Pairing the squares of a quadratic Hamiltonian

A particle in the plane has coordinates x, y and momenta p, q, with [x, p] = [y, q] = i. Find the lowest energy E₀ of H = (p − 3y)² + (q − x)² + (2x)² + (3y)².

E₀ is rounded down, and the product state's energy is rounded up. Percentages come from the rounded numbers as printed.

Number the squared operators in order, with [Lⱼ, Lₖ] = icⱼₖ. Then Lⱼ² + Lₖ² ≥ |cⱼₖ|, the difference being (Lⱼ ± iLₖ)†(Lⱼ ± iLₖ). The pairings give
  c₁₂ = 1 − 3 = −2 and c₃₄ = 0: H ≥ 2
  c₁₃ = −2 and c₄₂ = 3: H ≥ 5
  c₁₄ = 0 and c₂₃ = 0: H ≥ 0

Rotating L₂, L₃ and L₄ keeps H, and turns the first pairing's bound into n·(e ± b) for any unit vector n, where e and b are the two columns above. A rotation of all four makes two pairs that commute with each other, so the best n is sharp. Here e + b = (−2, 1, 0) and e − b = (−2, −5, 0), with squared lengths 5 and 29. So E₀ = √29 > 5.3851.

With symmetrized products, H = 5x² − 2xq + 18y² − 6yp + p² + q². The best centred product state has √(5·1) + √(18·1) = 3√2 + √5 < 6.4788, which is 20% too high, while the best plain pairing, 5, is 7.2% too low.